⁵¹Mn in the f7/2–p3/2 shell model with a surface delta force

⁵¹Mn is modelled as five protons and six neutrons outside an inert ⁴⁰Ca core, in the finite basis of the orbits 0f7/2 and 1p3/2 at ε = 0 and 2.1 MeV. They interact only through the surface delta force −4πA δ(Ω₁₂), with all radial integrals set to 1 and A = 0.4 MeV. Bound the ground-state energy E, the lowest of 56,365 levels.

Bounds are rounded outwards (lower ones down, upper ones up). Gaps come from the printed numbers, and each set of other percentages is rounded to sum to 100%, counting any unlisted rest.

Diagonal elements of the interaction V, in MeV:
f7/2–f7/2, J = 0…7: −1.60, −0.84, −0.38, −0.39, −0.19, −0.38, −0.09, −0.65
f7/2–p3/2, J = 2…5: −0.55, −0.61, −0.05, −1.07 (T = 0) and −0.82, 0, −0.25, 0 (T = 1)
p3/2–p3/2, J = 0…3: −0.80, −0.48, −0.16, −0.48
Between J = 0 pairs in f7/2, p3/2, V ≈ [−1.60, −1.13; −1.13, −0.80].

Average over all determinants of protons (f7/2)⁵, neutrons (f7/2)⁶. Pair counts times means of the unrounded V, isospin 0 then 1, are 16.875·(−0.5333) + 38.125·(−0.2286) for f7/2–f7/2. With Σε = 0, this centroid gives E ≤ −17.71.

H is the sum over 55 pairs of V + (ε₁ + ε₂)/10, whose lowest eigenvalues, with their (J, T), are at least −2.276 (0, 1), −1.288 (5, 0), −1.260 (3, 0) and −1.200 (2, 1). So E ≥ 55·(−2.276) ≥ −125.18. By Sasaki's bound one pair state holds at most (11 − 1)/2 = 5 pairs, so filling the multiplets gives E ≥ 15·(−2.276) + 40·(−1.288) ≥ −85.66.

Minimizing ⟨H⟩ over two-body density matrices that obey necessary conditions gives a lower bound. Coupled to good angular momentum, the matrix has 30 entries, with ⟨T²⟩ ≥ 3/4. D, Q and G require ⟨O†O⟩ ≥ 0 for O = aa, a†a† and a†a, and T1 and T2 require ⟨O†O + OO†⟩ ≥ 0 for a†a†a† and a†a†a, in blocks labelled by the rank and isospin of O. Where a row's optimum clearly violates a block not yet imposed, one is named.
conditions | blocks, largest size | E ≥ | gap | violated eigenvalue | time
D | 12, 3 | −125.15 | 1619% | G(1, 0): −4.6 | 10 ms
DQ | 24, 3 | −125.13 | 1619% | G(1, 0): −4.5 | 20 ms
DG | 28, 4 | −30.35 | 102% | T2(5/2, 1/2): −0.28 | 30 ms
DQG | 40, 4 | −30.35 | 102% | T2(5/2, 1/2): −0.28 | 30 ms
+T1 | 58, 12 | −28.91 | 79% | T2(1/2, 1/2): −0.15 | 70 ms
+T2 | 79, 34 | −26.57 | 42% | – | 0.2 s
From above, Hartree–Fock (90 ms) gives −22.42 and diagonalization (56,365 states, 4 s) gives −23.96. So −26.57 ≤ E ≤ −23.96 MeV, with the lower bound from the +T2 row, whose own certificate isn't printed. Gaps to that upper bound are shares of 6.25 MeV, the trial state's gain below the centroid.

In the trial state, the DQG certificate's squares make up its gap of 6.39 MeV (G 95%, D 5%). Of its 16 G blocks, these matter most. Listed, from unrounded values, are the lowest eigenvalue at the DQ optimum, the MeV lost if the block is dropped, its squares' value in the trial state, and the main transitions in its leading square.
block | eigenvalue | loss | value | transitions
(3, 0) | −4.50 | 2.1 | 0.84 | 43% f7/2→f7/2, 33% p3/2→f7/2, 17% p3/2→p3/2
(1, 0) | −4.50 | 1.8 | 0.26 | 97% f7/2→f7/2
(5, 0) | −4.50 | 1.6 | 0.59 | 54% p3/2→f7/2, 23% f7/2→f7/2, 23% f7/2→p3/2
(3, 1) | −1.17 | 1.2 | 1.12 | 32% f7/2→f7/2, 29% p3/2→p3/2, 29% p3/2→f7/2
(2, 1) | −1.01 | 1.1 | 0.77 | 52% p3/2→f7/2, 33% f7/2→f7/2, 13% p3/2→p3/2
(1, 1) | −1.17 | 0.74 | 0.56 | 74% f7/2→f7/2, 26% p3/2→p3/2
(5, 1) | −1.17 | 0.66 | 1.25 | 55% p3/2→f7/2, 27% f7/2→f7/2, 18% f7/2→p3/2
(2, 0) | −3.89 | 0.31 | 0.28 | 73% p3/2→f7/2, 22% f7/2→p3/2, 5% f7/2→f7/2

The orbits' occupations (uncertified), and the number of pairs in the fullest J = 0 isotriplet, with I the total spin:
optimum | f7/2 | p3/2 | pairs | ⟨I²⟩
DQ | 8.00 | 3.00 | 55.00 | −1235.3
DQG | 8.61 | 2.39 | 4.09 | 0.0
+T1 | 9.09 | 1.91 | 4.06 | 0.0
+T2 | 9.65 | 1.35 | 2.74 | 3.8
Hartree–Fock | 9.75 | 1.25 | 1.50 | 28.3
diagonalization | 9.61 | 1.39 | 1.99 | 8.8

With ⟨H⟩ ≤ −23.96 added, the last rung proves that the lowest state has, on average, 7.66 to 10.86 nucleons in f7/2 and 0.14 to 3.34 in p3/2. So f7/2 holds at least 0.14 fewer than the 11 of simple filling.